Is the CCSD density matrix that of any state? H₂NAl with N–H1 at 1.2 Å, (8e, 8o)

The model geometry is planar C2v, with these bond lengths in Å: Al–N 1.80; each N–H 1.02. Angle: H1–N–H2 108°. From there N–H1 is set to 1.2 Å, the pieces moving rigidly. H is the Coulomb Hamiltonian of 8 electrons in the 8 natural orbitals of a ¹A′ CASSCF/def2-SVP solution, with 7 inner orbitals (6 a′, 1 a″) kept full. This finite model is defined by its integrals in double precision, and its lower bounds say nothing about the continuum.

Orbitals (Cs labels; main atomic weights; outer means beyond the valence shells):
1 (a′): σ(Al–N); N 2p 46%, N 2s 27%
2 (a″): π(Al–N); N 2p 86%, Al 3p 12%
3 (a′): σ(N–H1); N 2p 53%, H1 1s 40%
4 (a′): on Al; Al 3s 74%, Al 3p 21%
5 (a′): Al 3p
6 (a′): σ*(N–H1); H1 1s 56%, N 2p 32%
7 (a″): partly outer N p
8 (a′): σ*(Al–N); Al 3p 40%, N 2p 14%, non-valence 28%

The determinant Φ with occupations |22220000⟩ lies at −297.3954 hartree. E is H's lowest singlet eigenvalue, in millihartree (mEh) from there, and −E will be called the correlation energy. Which positivity conditions do the CCSD moments break, and does that take the CCSD energy below E?

Energy bounds are rounded outwards (lower ones down, upper ones up), and the Hartree–Fock, MP2, CCSD and CCSD(T) energies towards E. The bounds' gaps, and the percentages that follow, come from the printed numbers.

⟨H⟩ is linear in the one- and two-electron density matrices (the moments), so its minimum under conditions that every state obeys is a lower bound, here certified in interval arithmetic. The minimizing moments are called the optimum. With annihilators a, occupations n = a†a and their total N, ⟨B†B⟩ ≥ 0 for any linear combination B of monomials aa (D), a†a† (Q) or a†a (G). For aaa (T1) or a†aa (T2), the three-electron terms cancel in ⟨B†B + BB†⟩ ≥ 0. The moments are spin-invariant, and obey the sum rules ⟨X(N − 8)⟩ = ⟨XS_z⟩ = 0 for X = 1 or a†a.

Full CI (924 ¹A′ functions) gives a state Ψ with the leading weights |22220000⟩ 0.922, |22202000⟩ 0.037, |22020200⟩ 0.011, |20220020⟩ 0.0061, |11220011⟩ 0.0061, |21120110⟩ 0.0053. Ψ proves E ≤ −99.115 and is numerically exact, so a lower bound's gap to that is its own slack. MP2, CCSD (iterated from the CISD amplitudes) and CCSD(T) are floating-point values for the same H, on the restricted Hartree–Fock solution that Φ relaxes to. Its HOMO–LUMO gap is 0.43 hartree. In mEh from Φ, it lies at −0.114, MP2 at −80.639, CCSD at −98.478 and CCSD(T) at −98.709.

The CCSD moments are symmetrized matrix elements between its left (Λ) and right states. They obey the sum rules and give its energy, but since the two states differ, squares need not be positive. Like the optima, they are uncertified. In this selection, n with no arrow counts both spins, and S is an orbital's spin.
rounded mean of | Ψ | CCSD | DQG+T1+T2 | DQG
n₁ | 1.981 | 1.982 | 1.981 | 1.979
n₂ | 1.972 | 1.973 | 1.972 | 1.966
n₃ | 1.965 | 1.966 | 1.965 | 1.962
n₄ | 1.921 | 1.922 | 1.920 | 1.916
n₅ | 0.078 | 0.076 | 0.078 | 0.084
n₆ | 0.035 | 0.034 | 0.035 | 0.038
n₇ | 0.028 | 0.027 | 0.028 | 0.032
n₈ | 0.020 | 0.020 | 0.020 | 0.023
a†₅↑a†₅↓a₄↓a₄↑ | −0.191 | −0.189 | −0.192 | −0.192
a†₆↑a†₆↓a₃↓a₃↑ | −0.110 | −0.109 | −0.110 | −0.118
a†₇↑a†₇↓a₂↓a₂↑ | −0.081 | −0.081 | −0.081 | −0.084
S₂·S₇ | −0.008 | −0.008 | −0.008 | −0.008
S₁·S₈ | −0.006 | −0.006 | −0.006 | −0.005

An eigenvalue is the least value of a condition's mean square over B with coefficients of norm 1. For the CCSD moments:
condition | eigenvalue | its operator B
D | −0.00008 | 0.76 a₇↓a₇↑ − 0.57 a₆↓a₆↑ + 0.16 a₈↓a₈↑ − 0.14 a₅↓a₅↑ − 0.10 a₈↓a₆↑ + …
Q | −0.00008 | 0.71 a†₃↑a†₃↓ − 0.60 a†₂↑a†₂↓ + 0.14 a†₁↑a†₄↓ − 0.14 a†₁↓a†₄↑ + 0.14 a†₄↑a†₄↓ + …
G | −0.00008 | 0.52 a†₃↑a₆↑ − 0.52 a†₃↓a₆↓ + 0.42 a†₂↑a₇↑ − 0.42 a†₂↓a₇↓ − 0.15 a†₁↑a₈↑ + …
T1 | above −10⁻⁵ | –
T2 | −0.00017 | 0.51 n₅↑a₄↑ + 0.49 n₅↓a₄↑ − 0.28 n₄↓a₄↑ − 0.25 a†₄↓a₅↓a₅↑ − 0.22 n₈↑a₁↑ + …

CCSD violates D, for example on orbitals 2 [π(Al–N)], 3 [σ(N–H1)], 6 [σ*(N–H1)] and 7 [partly outer N p]. Take B₁ = a₃↑a₂↑ and B₂ = a₇↑a₆↑.
rounded mean of | Ψ | CCSD
B₁†B₁ = n₂↑n₃↑ | 0.969951 | 0.970244
B₂†B₂ = n₆↑n₇↑ | 0.001126 | 0.000747
B₁†B₂ = a†₂↑a†₃↑a₇↑a₆↑ | −0.027999 | −0.027399
In the last column the cross term's size exceeds the Cauchy–Schwarz limit √(0.970244×0.000747) = 0.026922. For B = B₁ + 32B₂, ⟨B†B⟩ = 0.970244 + 1024×0.000747 − 64×0.027399 = −0.018364, against 0.331039 in Ψ.

CCSD violates Q, for example on orbitals 1 [σ(Al–N)], 2 [π(Al–N)], 7 [partly outer N p] and 8 [σ*(Al–N)]. Take B₁ = a†₇↑a†₈↑ and B₂ = a†₁↑a†₂↑.
rounded mean of | Ψ | CCSD
B₁†B₁ = (1−n₇↑)(1−n₈↑) = 1 − n₇↑ − n₈↑ + n₇↑n₈↑ | 0.977334 | 0.977604
B₂†B₂ = (1−n₁↑)(1−n₂↑) = 1 − n₁↑ − n₂↑ + n₁↑n₂↑ | 0.001011 | 0.000787
B₁†B₂ = a₈↑a₇↑a†₁↑a†₂↑ = a†₁↑a†₂↑a₈↑a₇↑ | −0.028511 | −0.028131
In the last column the cross term's size exceeds the Cauchy–Schwarz limit √(0.977604×0.000787) = 0.027738. For B = B₁ + 32B₂, ⟨B†B⟩ = 0.977604 + 1024×0.000787 − 64×0.028131 = −0.016892, against 0.187894 in Ψ.

The lower bounds L are:
conditions | L | gap over −E | seconds
DQ | −730.679 | 637% | 0.3
DQG | −106.041 | 7.0% | 0.4
DQG+T1 | −101.354 | 2.3% | 0.7
DQG+T1+T2 | −99.413 | 0.30% | 5.5
Each comes with an identity ⟨H⟩ − L = a sum of squares, which holds for any moments that obey the sum rules. Split by condition, the certificates found give, in mEh:
certificate | moments | D | Q | G | T1 | T2 | rounding | ⟨H⟩ − L
DQ | Ψ | 374.479 | 257.083 | – | – | – | 0.002 | 631.564
DQ | CCSD | 375.454 | 256.747 | – | – | – | 0.000 | 632.201
DQG | Ψ | 0.750 | 1.084 | 5.092 | – | – | 0.000 | 6.926
DQG | CCSD | 0.714 | 1.071 | 5.778 | – | – | 0.000 | 7.563
DQG+T1 | Ψ | 0.090 | 0.070 | 1.205 | 0.872 | – | 0.002 | 2.239
DQG+T1 | CCSD | 0.015 | 0.049 | 1.946 | 0.864 | – | 0.002 | 2.876
DQG+T1+T2 | Ψ | 0.001 | 0.002 | 0.141 | 0.000 | 0.153 | 0.001 | 0.298
DQG+T1+T2 | CCSD | 0.005 | 0.001 | 0.566 | 0.000 | 0.362 | 0.001 | 0.935

CCSD is at least 0.637 mEh above E (about 0.64% of −E), although no state has its moments. CCSD(T) is at least 0.406 mEh above E (about 0.41% of −E). MP2 is at least 18.476 mEh above E (about 19% of −E).